Eleven strictly correlated electrons in a Gaussian cloud

In continuous three-dimensional space, eleven electrons have a density ρ ∝ exp(−r²). Pairs at distance d repel with w = exp(−d/2)/d. V is the least mean repulsion of any plan, a joint distribution of the 11 positions with density ρ.

Bounds on V are rounded outwards (lower ones down, upper ones up), and percentages come from the printed numbers unless stated otherwise.

A first bound uses only ∫r²ρ = 11·1.5 = 16.5. As Σ_{i<j} d² = 11Σ|r_i|² − |Σr_i|², the mean d² of the 55 pairs is at most (1/5)·16.5 = 3.3, and since w is falling and convex in d², V is at least 55 times w at that d²: V ≥ 12.2.

Upper bounds. The mean number N(r) within r is 1, 2, … at r = 0.522, 0.682, 0.809, 0.923, 1.03, 1.14, 1.26, 1.40, 1.56, 1.80. Cut ρ into 2200 thin shells of equal weight, deal them into 200 equally likely configurations, optimize each one's angles and rotate it at random. Placing electrons at N(r) = t, 1 + t, 2 + t, … for 0 < t < 1 gives V ≤ 17.343, the zigzag t, 2 − t, 2 + t, 4 − t, 4 + t, … gives 17.276, and annealing the deal gives 17.264 (23 s).

Lower bounds. Suppose w ≥ g = u(r) + u(r′) + Σ_{l≤L} K_l(r, r′) P_l(cos θ) at all radii and mutual angles θ, where each kernel K_l is positive semidefinite. Summed over all pairs and self-pairs, its term is a sum of squared multipole moments, which average at least those of ρ (zero for l > 0). So V ≥ 10∫ρu + ½∬ρρK₀ − ½Σ∫ρK_l(r, r). A semidefinite program finds g in 20 radial splines, and interval arithmetic checks it everywhere, lowering it slightly where needed. Gaps to the best plan are relative to its repulsion:
L | unknowns | V ≥ | gap | time | g at r = r′ = 1.1
0 | 210 | 9.922 | 43% | 6 s | 0.151
1 | 420 | 15.744 | 8.8% | 12 s | 0.292 + 0.215 cos θ
2 | 630 | 16.894 | 2.1% | 13 s | 0.344 + 0.297 cos θ + 0.104 P₂
3 | 840 | 17.224 | 0.23% | 15 s | 0.376 + 0.353 cos θ + 0.170 P₂ + 0.051 P₃
4 | 1050 | no gain | 0.23% | 18 s | 0.377 + 0.356 cos θ + 0.172 P₂ + 0.053 P₃ + 0.001 P₄

So 17.224 ≤ V ≤ 17.264. What follows is uncertified. In the best plan, multipole fluctuations account for 5% of the unrounded gap (l = 1), 6% (l = 2) and 4% (l = 3). The rest is any other l, w − g on the plan's pairs, and discretization.

The bound's derivative approximates the Kantorovich potential v = δV/δρ; a trap −v would balance the repulsion. The last three columns are averages over the best plan, for an electron at r and for the count within r:
r | N(r) | ρ | v − v(2.2) | outward force | distance to nearest neighbour | count's variance
0.29 | 0.19 | 1.8 | 4.38 | 1.7 | 0.92 | 0.15
0.43 | 0.59 | 1.6 | 4.11 | 2.3 | 0.94 | 0.24
0.64 | 1.71 | 1.3 | 3.56 | 2.9 | 0.92 | 0.30
0.78 | 2.76 | 1.1 | 3.14 | 3.1 | 0.94 | 0.30
0.91 | 3.89 | 0.86 | 2.73 | 3.1 | 0.96 | 0.17
1 | 4.70 | 0.73 | 2.46 | 3.0 | 1.0 | 0.30
1.1 | 5.61 | 0.59 | 2.16 | 2.9 | 1.0 | 0.31
1.3 | 7.30 | 0.36 | 1.62 | 2.6 | 1.2 | 0.73
1.4 | 8.03 | 0.28 | 1.37 | 2.4 | 1.2 | 0.58
1.6 | 9.20 | 0.15 | 0.933 | 2.0 | 1.3 | 0.27
2 | 10.49 | 0.036 | 0.257 | 1.4 | 1.6 | 0.25
2.2 | 10.76 | 0.016 | 0 | 1.2 | 1.7 | 0.18

How closely the rounded series for g follow w at r = r′ = 1.1:
θ | w | L = 1 | L = 2 | L = 4
15° | 3.017 | 0.500 | 0.724 | 0.919
30° | 1.321 | 0.478 | 0.666 | 0.810
45° | 0.780 | 0.444 | 0.580 | 0.662
60° | 0.524 | 0.400 | 0.480 | 0.510
75° | 0.382 | 0.348 | 0.379 | 0.382
90° | 0.295 | 0.292 | 0.292 | 0.291
105° | 0.239 | 0.236 | 0.226 | 0.235
120° | 0.202 | 0.185 | 0.183 | 0.200
150° | 0.163 | 0.106 | 0.152 | 0.159
180° | 0.151 | 0.077 | 0.151 | 0.141

Each program's dual is a relaxed pair distribution. In any plan 11 + 2⟨Σ_{i<j} P_l(cos θ)⟩ is a mean square, but these distributions need to keep it nonnegative only for l ≤ L:
l | L = 1 | L = 2 | L = 4 | plan
1 | 0.4 | 0.02 | 0.01 | 0.05
2 | −40 | 1.7 | 1.5 | 1.5
3 | 26 | −28 | 1.4 | 1.0
4 | 44 | 52 | 0.9 | 2.5
5 | −6 | −0.6 | 36 | 35
6 | −10 | 28 | 11 | 12

Some of the plan's configurations, as radii and angles from the outermost, with their repulsion before rounding:
2.4 at 0°, 1.6 at 83°, 1.3 at 142°, 1.2 at 92°, 1.2 at 91°, 1.0 at 129°, 1.0 at 130°, 0.93 at 51°, 0.76 at 52°, 0.75 at 51°, 0.23 at 140°: repulsion 17.3
2.4 at 0°, 1.6 at 77°, 1.4 at 145°, 1.3 at 129°, 1.2 at 72°, 1.1 at 64°, 0.95 at 96°, 0.86 at 75°, 0.80 at 136°, 0.63 at 21°, 0.34 at 124°: repulsion 17.1
2.2 at 0°, 1.5 at 75°, 1.5 at 150°, 1.4 at 127°, 1.2 at 75°, 1.1 at 65°, 0.96 at 98°, 0.83 at 71°, 0.77 at 134°, 0.60 at 22°, 0.41 at 128°: repulsion 17.2
1.9 at 0°, 1.7 at 155°, 1.5 at 75°, 1.4 at 113°, 1.3 at 81°, 1.1 at 113°, 1.0 at 64°, 0.80 at 133°, 0.72 at 61°, 0.58 at 39°, 0.46 at 134°: repulsion 17.2
1.9 at 0°, 1.6 at 144°, 1.6 at 139°, 1.4 at 73°, 1.2 at 75°, 1.2 at 73°, 0.92 at 85°, 0.88 at 80°, 0.68 at 133°, 0.54 at 132°, 0.50 at 6°: repulsion 17.3